Magnetization steps of spins 1/2 on a triangulated polyhedron with 15 vertices

All 15 sites have spin s = 1/2. H = Σ J Sᵢ·Sⱼ over 39 bonds:
J = 1 on the path 1–2–…–15, 1–3, 1–4, 1–5, 1–6, 2–6, 2–8, 2–9, 3–9, 3–10, 4–10, 4–14, 5–7, 5–13, 5–14, 6–8, 7–12, 7–13, 8–11, 8–12, 9–11, 10–14, 10–15, 11–15, 12–15, 13–15
Bound the lowest energy E(S) of each total spin. With M the total Sᶻ, which M are provably the ground state's in H − hM?

Bounds on E(S) are rounded outwards (lower ones down, upper ones up). Gaps, steps and percentages come from the printed numbers.

The polarized state has E(15/2) = 39×0.25 = 9.75. A magnon Σ uᵢS⁻ᵢ lowers this by ε if εuᵢ = Σⱼ J sⱼ(uᵢ − uⱼ). Here Σⱼ J sⱼ is 2.5 on {1,2,3,4,6,7,9,11…15} and 3 on {5,8,10}, which leads to ε(ε − 1)(ε − 5/2)³(ε − 3)²(ε − 7/2)³(ε − 4)(ε² − 5ε + 19/4)² = 0. The largest ε is 4. Magnons are bosons whose hard cores and SᶻSᶻ repulsion (J > 0) only raise the energy, so E(15/2 − k) ≥ 9.75 − 4k, and ε is the saturation field. A mode with this ε has u = 1 on {4,6,7,9,11,14} and −2 on {5,8,10}, and 0 elsewhere.

For S = 9/2, split H − 3.6M into solvable pieces and their symmetry images, whose minima add up to a lower bound. S(A) sums the spins on the sites A, and a ⊗ b → c gives the sizes of two spins and of their sum. M′ is a piece's own M:
  0.2 S₄·S₁₄ − 0.2M′ is least at 1/2 ⊗ 1/2 → 0: 0.2×(−0.75) − 0.2×0 = −0.15; likewise S₆·S₇ and S₉·S₁₁
  0.2 S₅·S(1,4,6,7,13,14) is least at 1/2 ⊗ 3 → 5/2: 0.2×(−2) = −0.4; likewise S₈·S(2,6,7,9,11,12) and S₁₀·S(3,4,9,11,14,15)
  0.2 S(1,2,3)² − 0.6M′ is least at spin 1/2: 0.2×0.75 − 0.6×(1/2) = −0.15; likewise S(12,13,15)²
  0.3 S(1,2,6)² − 0.9M′ is least at spin 1/2: 0.3×0.75 − 0.9×(1/2) = −0.225; likewise S(1,3,4)², S(2,3,9)², S(7,12,13)², S(11,12,15)² and S(13,14,15)²
  0.2 S(1,4,5)² − 0.6M′ is least at spin 1/2: 0.2×0.75 − 0.6×(1/2) = −0.15 [12 images]
  0.2 S(4,5,14)² − 0.6M′ is least at spin 1/2: 0.2×0.75 − 0.6×(1/2) = −0.15; likewise S(4,10,14)², S(5,6,7)², S(6,7,8)², S(8,9,11)² and S(9,10,11)²
Bonds in several pieces get their full J: 0.6 + 0.4 = 1 on 1–2, 1–4; 2×0.4 + 0.2 = 1 on 1–5, 4–5, 4–14 (and bonds equivalent by symmetry). The pieces' fields total 2×0.9 + 3×0.6 = 3.6 on 1, 2, 3, 12, 13, 15; 0.9 + 4×0.6 + 0.2 = 3.5 on 4, 6, 7, 9, 11, 14; 6×0.6 = 3.6 on 5, 8, 10. The field missing on single spins costs at most 6×0.1×(1/2) = 0.3. Subtract the squares' s(s+1) terms, 13.05. The sum is −3×0.15 − 3×0.4 − 2×0.15 − 6×0.225 − 12×0.15 − 6×0.15 − 0.3 − 13.05 = −19.35, so at M = S, E(S) ≥ −19.35 + 3.6S.

A moment bound minimizes ⟨H⟩ requiring only ⟨O†O⟩ ≥ 0 for spin polynomials O of a given degree, and that S² acts as S(S+1) in the moments used. From degree 2 it also uses two facts about a sector's lowest state: ⟨[H, Sᵢ·Sⱼ×Sₖ]⟩ = 0, and ⟨[O, [H, O]]⟩ ≥ 0 for O = Σ c Sᵢ·Sⱼ. At S = 9/2 the sizes are 15 (<0.1 s) and 401 (0.5 s) moments. Certified bounds on E(S), with the pieces retuned for each S:
S | multiplets | magnons ≥ | pieces ≥ | degree 1 ≥ | degree 2 ≥ | trial ≤
13/2 | 14 | 5.750 | 5.416 | −1.313 | 5.633 | 5.750
11/2 | 90 | 1.750 | 1.083 | −4.482 | 1.833 | 2.130
9/2 | 350 | −2.250 | −3.123 | −7.004 | −1.387 | −1.210
7/2 | 910 | −6.250 | −6.726 | −8.946 | −3.882 | −3.503
5/2 | 1638 | −10.250 | −9.750 | −10.406 | −5.785 | −5.218
3/2 | 2002 | −14.250 | −9.750 | −11.388 | −7.136 | −6.431
1/2 | 1430 | −18.250 | −9.750 | −11.886 | −7.917 | −7.342

Relative to the spectrum's width, about 9.75 + 7.342 = 17.092, the worst gaps to the trial energies are 64% for magnons (at S = 1/2), 27% for pieces (at S = 5/2), 41% for degree 1 (at S = 13/2) and 4.1% for degree 2 (at S = 3/2).

M = S is lowest wherever its trial energy − hS is below the lower bound − hS′ of every other spin S′. That proves these steps below saturation:
  M = 1/2 between h = 0 and −7.136 + 7.342 = 0.206
  M = 9/2 between h = −1.21 + 3.882 = 2.672 and 1.833 + 1.21 = 3.043
  M = 11/2 between h = 2.13 + 1.387 = 3.517 and 5.75 − 2.13 = 3.62
  M = 13/2 between h = 5.75 − 1.833 = 3.917 and 9.75 − 5.75 = 4
The widest of these, at 3/5 of the full M, spans 9.3% of the saturation field. The table leaves M = 3/2, 5/2 and 7/2 undecided.